Binary alloy on the three-layer fcc(111) film, with V₁, V₁′, V₁″, V₃′ and ε_B

The infinite three-layer fcc(111) film consists of the integer points (x, y, z) with x − y ≡ z mod 3 and z = 0, 2 (type A) or 1 (type B), with metric R² = x² + xy + y² + 2z². Each site has an occupation n = 0 or 1, and H = Σ V nᵢnⱼ, counting each pair once, with couplings labelled by symmetry class. A solute atom also costs ε_B on type B. A solute atom has n = 1, and a host atom n = 0.

class | R² | example | pairs per site
1 | 3 | (0,0,0) to (1,1,0), A–A | 2
1′ | 3 | (0,0,0) to (1,0,1), A–B | 2
1″ | 3 | (1,0,1) to (0,2,1), B–B | 1
3′ | 9 | (0,0,0) to (3,0,0), A–A, Δz = 0 | 2

Bound the least energy per site E₀ at each concentration θ from 0 to 1/2, for (V₁, V₁′, V₁″, V₃′, ε_B) = (6, 1, 6, 1, 4).

With spatial averages θ = ⟨n⟩ and P = ⟨nᵢnⱼ⟩, the energy per site is E = 2V₁P₁ + 2V₁′P₁′ + V₁″P₁″ + 2V₃′P₃′ + (1/3)ε_B θ_B. An inequality that holds in every state of a small cluster can be averaged over all the cluster's symmetry images. That makes it a linear constraint on these moments in any configuration, periodic or not. Below, a, b, c, … are the values on a cluster's sites, in order, and brackets give the classes of their pairs. Coexisting domains of two structures attain the chord between their points (θ, E). Kanamori's method proves a chord to be E₀ by writing E minus the chord as a sum of nonnegative terms. Overall θ = (2θ_A + θ_B)/3.

For (6, 1, 6, 1, 4), E = (4/3)θ_B + 12P₁ + 2P₁′ + 6P₁″ + 2P₃′. A search of periodic cells suggests these structures, with moments (θ_A, θ_B, P₁, P₁′, P₁″, P₃′):
I: the pure host; (0, 0, 0, 0, 0, 0); θ = 0, E = 0
II: solute atoms only at (0,0,0), (2,0,2), with periods (2,2,0), (−2,4,0) (12-site cell); (1/4, 0, 0, 0, 0, 0); θ = 1/6, E = 0
III: solute atoms only at (0,0,0), (0,2,1), (2,0,2), with periods (2,2,0), (−2,4,0) (12-site cell); (1/4, 1/4, 0, 0, 0, 0); θ = 1/4, E = 1/3
IV: solute atoms only at (0,0,0), (2,2,0), (4,4,0), (1,0,1), (4,0,1), (1,3,1), (4,3,1), (4,−1,2), (0,1,2), (2,3,2), with periods (6,0,0), (0,6,0) (36-site cell); (1/4, 1/3, 0, 1/12, 0, 0); θ = 5/18, E = 11/18
V: solute atoms only where x ≡ 0 mod 3 (9-site cell); (1/3, 1/3, 0, 1/9, 0, 1/3); θ = 1/3, E = 4/3
VI: solute atoms only where 3x + 3y + z ≡ 0, 1, 2, 6, 8, 10, 12, 14 mod 18 (18-site cell); (1/2, 1/3, 1/6, 1/6, 0, 1/6); θ = 4/9, E = 28/9
VII: solute atoms only where x + y ≡ 0 mod 2 (6-site cell); (1/2, 1/2, 1/6, 1/6, 1/6, 1/6); θ = 1/2, E = 13/3

Chord I–II is exact, as E = (4/3)θ_B + 12P₁ + 2P₁′ + 6P₁″ + 2P₃′ ≥ 0.
On the rhombus a (2,−1,0), b (0,0,0), c (3,0,0), d (1,1,0) [types AAAA; ab, ac, ad, bd, cd in class 1; bc in 3′], the integer N = a+b+c+d has ⟨N⟩ = 4θ_A and ⟨N²⟩ = 4θ_A + 10P₁ + 2P₃′, so (N−1)(N−2) ≥ 0 gives L₁ = 1 − 4θ_A + 5P₁ + P₃′ ≥ 0.
Chord II–III is exact, as E − (4θ − 2/3) = (2/3)L₁ + (26/3)P₁ + 2P₁′ + 6P₁″ + (4/3)P₃′ ≥ 0.
On the regular tetrahedron a (0,0,0), b (0,−1,1), c (1,0,1), d (−1,1,1) [types ABBB; ab, ac, ad in 1′; bc, bd, cd in 1″], N = a+b+c+d has ⟨N⟩ = θ_A + 3θ_B and ⟨N²⟩ = θ_A + 3θ_B + 6P₁′ + 6P₁″, so (N−1)(N−2) ≥ 0 gives L₂ = 1 − θ_A − 3θ_B + 3P₁′ + 3P₁″ ≥ 0.
Chord III–IV is exact, as E − (10θ − 13/6) = (3/2)L₁ + (2/3)L₂ + (9/2)P₁ + 4P₁″ + (1/2)P₃′ ≥ 0.
On (1,0,1), (2,1,1), (0,2,1) [types BBB; all pairs in class 1″], (a+b+c−1)(a+b+c−2) ≥ 0 gives L₃ = 1 − 3θ_B + 3P₁″ ≥ 0.
Chord IV–V is exact, as E − (13θ − 3) = 2L₁ + (2/3)L₂ + (1/3)L₃ + 2P₁ + 3P₁″ ≥ 0.
On (2,−1,0), (0,0,0), (1,1,0) [types AAA; all pairs in class 1], (a+b+c−1)(a+b+c−2) ≥ 0 gives L₄ = 1 − 3θ_A + 3P₁ ≥ 0.
Chord V–VI is exact, as E − (16θ − 4) = 2L₁ + (2/3)L₂ + (2/3)L₃ + (2/3)L₄ + 2P₁″ ≥ 0.
On (0,0,0), (3,0,0), (0,3,0) [types AAA; all pairs in class 3′], (a+b+c−1)(a+b+c−2) ≥ 0 gives L₅ = 1 − 3θ_A + 3P₃′ ≥ 0.
Chord VI–VII is exact, as E − (22θ − 20/3) = (2/3)L₂ + (4/3)L₃ + 4L₄ + (2/3)L₅ ≥ 0.

The formation energies E − (70/3)θ are −35/9 (II), −11/2 (III), −317/54 (IV), −58/9 (V), −196/27 (VI) and −22/3 (VII). A linear program at fixed θ also bounds E₀, starting from the range that the one-site moments leave each term alone (Fréchet's inequalities). The table gives its bound at the θ of II, III, IV, V, VI and VII as larger clusters are admitted, and the worst gap there, relative to the 11/6 by which VII beats a random arrangement with the same θ, which has E = 37/6.

θ | 1/6 | 1/4 | 5/18 | 1/3 | 4/9 | 1/2 | gap
each term alone (Fréchet) | 0 | 0 | 0 | 0 | 4/9 | 2/3 | 200%
plus L on ≤ 3 sites | 0 | 1/9 | 2/9 | 4/9 | 25/9 | 71/18 | 48%
plus L on ≤ 4 sites | 0 | 1/3 | 11/18 | 4/3 | 28/9 | 13/3 | 0

The searches whose results were kept took 0.02 s, with candidate clusters and inequalities already listed.